Ground-state bootstrap of a triangle of quartic oscillators

On the whole of ℝ³, with ħ = 1, H = ½(p_x² + p_y² + p_z²) + V and
  V = 0.5(x⁴ + y⁴ + z⁴) + 0.25[(x − y)⁴ + (x − z)⁴ + (y − z)⁴].
Bound the ground energy E₀ on both sides.

Bounds, including derived ones, are rounded outwards (lower ones down, upper ones up). Widths, growth factors and percentages come from the printed numbers, and keep two significant digits.

Expanded, V = x⁴ − x³y − x³z + 1.5x²y² + 1.5x²z² − xy³ − xz³ + y⁴ − y³z + 1.5y²z² − yz³ + z⁴. The ground state is invariant under (x, y, z) → (−x, −y, −z), (y, z) → (z, y) and (x, y) → (y, x). The partial derivatives of V are
  V_x = 4x³ − 3x²y − 3x²z + 3xy² + 3xz² − y³ − z³
  V_y = −x³ + 3x²y − 3xy² + 4y³ − 3y²z + 3yz² − z³
  V_z = −x³ + 3x²z − 3xz² − y³ + 3y²z − 3yz² + 4z³
Stationarity, ⟨[H, O]⟩ = 0, gives
  O = xp_x: ⟨p_x²⟩ = 4⟨x⁴⟩ − 3⟨x³y⟩ − 3⟨x³z⟩ + 3⟨x²y²⟩ + 3⟨x²z²⟩ − ⟨xy³⟩ − ⟨xz³⟩
So E₀ = ⟨ε⟩, with ε = 3x⁴ − 3x³y − 3x³z + 4.5x²y² + 4.5x²z² − 3xy³ − 3xz³ + 3y⁴ − 3y³z + 4.5y²z² − 3yz³ + 3z⁴.

Every state has ⟨O†O⟩ ≥ 0, and the ground state also has ⟨O†[H, O]⟩ ≥ 0, as O cannot lower its energy. For O = ∂_x + W, with a polynomial W, these are ⟨P⟩ ≥ 0 and ⟨N⟩ ≥ 0, where
  P = xV_x + W² − W_x, N = ½V_xx − 2WV_x + 0.5|∇W|², and likewise in the other variables.

From below:
  O = ∂_x + 1.6x − 0.2y − 0.2z: P₁ = 4x⁴ − 3x³y − 3x³z + 3x²y² + 3x²z² − xy³ − xz³ + 2.56x² − 0.64xy − 0.64xz + 0.04y² + 0.08yz + 0.04z² − 1.6
  O = ∂_y − 0.2x + 1.6y − 0.2z: P₂ = −x³y + 3x²y² − 3xy³ + 4y⁴ − 3y³z + 3y²z² − yz³ + 0.04x² − 0.64xy + 0.08xz + 2.56y² − 0.64yz + 0.04z² − 1.6
  O = ∂_z − 0.2x − 0.2y + 1.6z: P₃ = −x³z + 3x²z² − 3xz³ − y³z + 3y²z² − 3yz³ + 4z⁴ + 0.04x² + 0.08xy − 0.64xz + 0.04y² − 0.64yz + 2.56z² − 1.6
  ε − 0.5P₁ − 0.5P₂ − 0.5P₃ = x⁴ − x³y − x³z + 1.5x²y² + 1.5x²z² − xy³ − xz³ + y⁴ − y³z + 1.5y²z² − yz³ + z⁴ − 1.32x² + 0.6xy + 0.6xz − 1.32y² + 0.6yz − 1.32z² + 2.4
This equals 1.6 + vᵀGv, where the positive pivots of G's Gaussian elimination show that it is a sum of squares:
  v = (z², yz, y², xz, xy, x², 1), G = [1, −0.5, 0.4, −0.5, 0.1, 0.4, −0.66; −0.5, 0.7, −0.5, −0.1, −0.1, 0.1, 0.3; 0.4, −0.5, 1, 0.1, −0.5, 0.4, −0.66; −0.5, −0.1, 0.1, 0.7, −0.1, −0.5, 0.3; 0.1, −0.1, −0.5, −0.1, 0.7, −0.5, 0.3; 0.4, 0.1, 0.4, −0.5, −0.5, 1, −0.66; −0.66, 0.3, −0.66, 0.3, 0.3, −0.66, 0.8], pivots ≈ 1.0, 0.45, 0.64, 0.17, 0.17, 0.16, 0.020
Hence E₀ ≥ 1.6.

From above:
  O = ∂_x + 2.6x − 0.1y − 0.1z: N₄ = −20.8x⁴ + 16.4x³y + 16.4x³z − 16.2x²y² − 1.2x²yz − 16.2x²z² + 5.8xy³ + 0.6xy²z + 0.6xyz² + 5.8xz³ − 0.2y⁴ − 0.2y³z − 0.2yz³ − 0.2z⁴ + 6x² − 3xy − 3xz + 1.5y² + 1.5z² + 3.39
  O = ∂_y − 0.1x + 2.6y − 0.1z: N₅ = −0.2x⁴ + 5.8x³y − 0.2x³z − 16.2x²y² + 0.6x²yz + 16.4xy³ − 1.2xy²z + 0.6xyz² − 0.2xz³ − 20.8y⁴ + 16.4y³z − 16.2y²z² + 5.8yz³ − 0.2z⁴ + 1.5x² − 3xy + 6y² − 3yz + 1.5z² + 3.39
  O = ∂_z − 0.1x − 0.1y + 2.6z: N₆ = −0.2x⁴ − 0.2x³y + 5.8x³z + 0.6x²yz − 16.2x²z² − 0.2xy³ + 0.6xy²z − 1.2xyz² + 16.4xz³ − 0.2y⁴ + 5.8y³z − 16.2y²z² + 16.4yz³ − 20.8z⁴ + 1.5x² − 3xz + 1.5y² − 3yz + 6z² + 3.39
  −ε − 0.2N₄ − 0.2N₅ − 0.2N₆ = 1.24x⁴ − 1.4x³y − 1.4x³z + 1.98x²y² + 1.98x²z² − 1.4xy³ − 1.4xz³ + 1.24y⁴ − 1.4y³z + 1.98y²z² − 1.4yz³ + 1.24z⁴ − 1.8x² + 1.2xy + 1.2xz − 1.8y² + 1.2yz − 1.8z² − 2.034
This equals −2.98 + vᵀGv:
  v = (z², yz, y², xz, xy, x², 1), G = [1.24, −0.7, 0.7, −0.7, −0.4, 0.7, −0.9; −0.7, 0.58, −0.7, 0.4, 0.4, −0.4, 0.6; 0.7, −0.7, 1.24, −0.4, −0.7, 0.7, −0.9; −0.7, 0.4, −0.4, 0.58, 0.4, −0.7, 0.6; −0.4, 0.4, −0.7, 0.4, 0.58, −0.7, 0.6; 0.7, −0.4, 0.7, −0.7, −0.7, 1.24, −0.9; −0.9, 0.6, −0.9, 0.6, 0.6, −0.9, 0.946], pivots ≈ 1.2, 0.18, 0.34, 0.18, 0.026, 0.056, 0.022
Hence E₀ ≤ 2.98.

Give weight 1 to x, y and z and weight 2 to each momentum. Both conditions, for all O up to a total weight, and stationarity, for products of two such O, form a semidefinite program in the moments. Its least and greatest ⟨H⟩ bound E₀, and its duals are checked exactly. The width between the bounds is relative to the zero-point energy, E₀ − min V ≈ 2.21.

constraints | free moments | lower | upper | width | seconds
⟨V⟩ with position moments only | 6 | 0 | none | — | 0.03
weight 2, without ⟨O†[H, O]⟩ ≥ 0 | 6 | 1.75 | none | — | 0.03
weight 2 (13 operators) | 6 | 1.75 | 2.86 | 0.50 | 0.05
weight 3 (32 operators) | 15 | 2.2023 | 2.256 | 0.024 | 0.1
weight 4 (71 operators) | 29 | 2.205754 | 2.20637 | 2.8×10⁻⁴ | 0.5
weight 5 (140 operators) | 54 | 2.20577180 | 2.20577246 | 3.0×10⁻⁷ | 3

Trial states give E₀ ≤ 2.32 (Hartree product) and E₀ ≤ 2.20577184 (24 oscillator states a variable). The bootstrap's upper bound passes the first at weight 3.

With constraints left out at weight 4, each bound's distance from the opposite end of the best interval, [2.20577180, 2.20577184], grows by the factor in brackets:

restriction | lower | upper
momenta appear in no product | 2.194 (×660) | 2.80 (×990)
no O above weight 2 mixes variables | 2.148 (×3200) | 2.33 (×210)
no O above weight 2 mixes three variables | 2.205752 (×1.1) | 2.20644 (×1.1)
⟨O†O⟩ only without momenta | 1.85 (×20000) | 2.270 (×110)
⟨O†[H, O]⟩ ≥ 0 only to weight 3, stationarity kept | 2.2023 (×190) | 2.256 (×84)

The same constraints bound other means. The further columns are uncertified.

mean of | certified at weight 4 | a loose optimum at weight 2, without ⟨O†[H, O]⟩ ≥ 0 | Hartree product state
x² | [0.27997, 0.28031] | 0.3409 | 0.25
xy | [0.05988, 0.06016] | 0.064 | 0 within 10⁻⁴
x⁴ | [0.21903, 0.21931] | 0.1600 | 0.17
p_x² | [0.98033, 0.98061] | 0.78 | 1.03

The loose optimum has ⟨x⁴⟩/⟨x²⟩² = 1.38, while the true ratio is in [2.787, 2.798]. The covariance of x and y is in [0.05988, 0.06016], so they are correlated. A Gaussian with variances 0.24, 0.24 and 0.24 gives E₀ ≤ 2.341, above the best upper bound by 6.1% of the zero-point energy.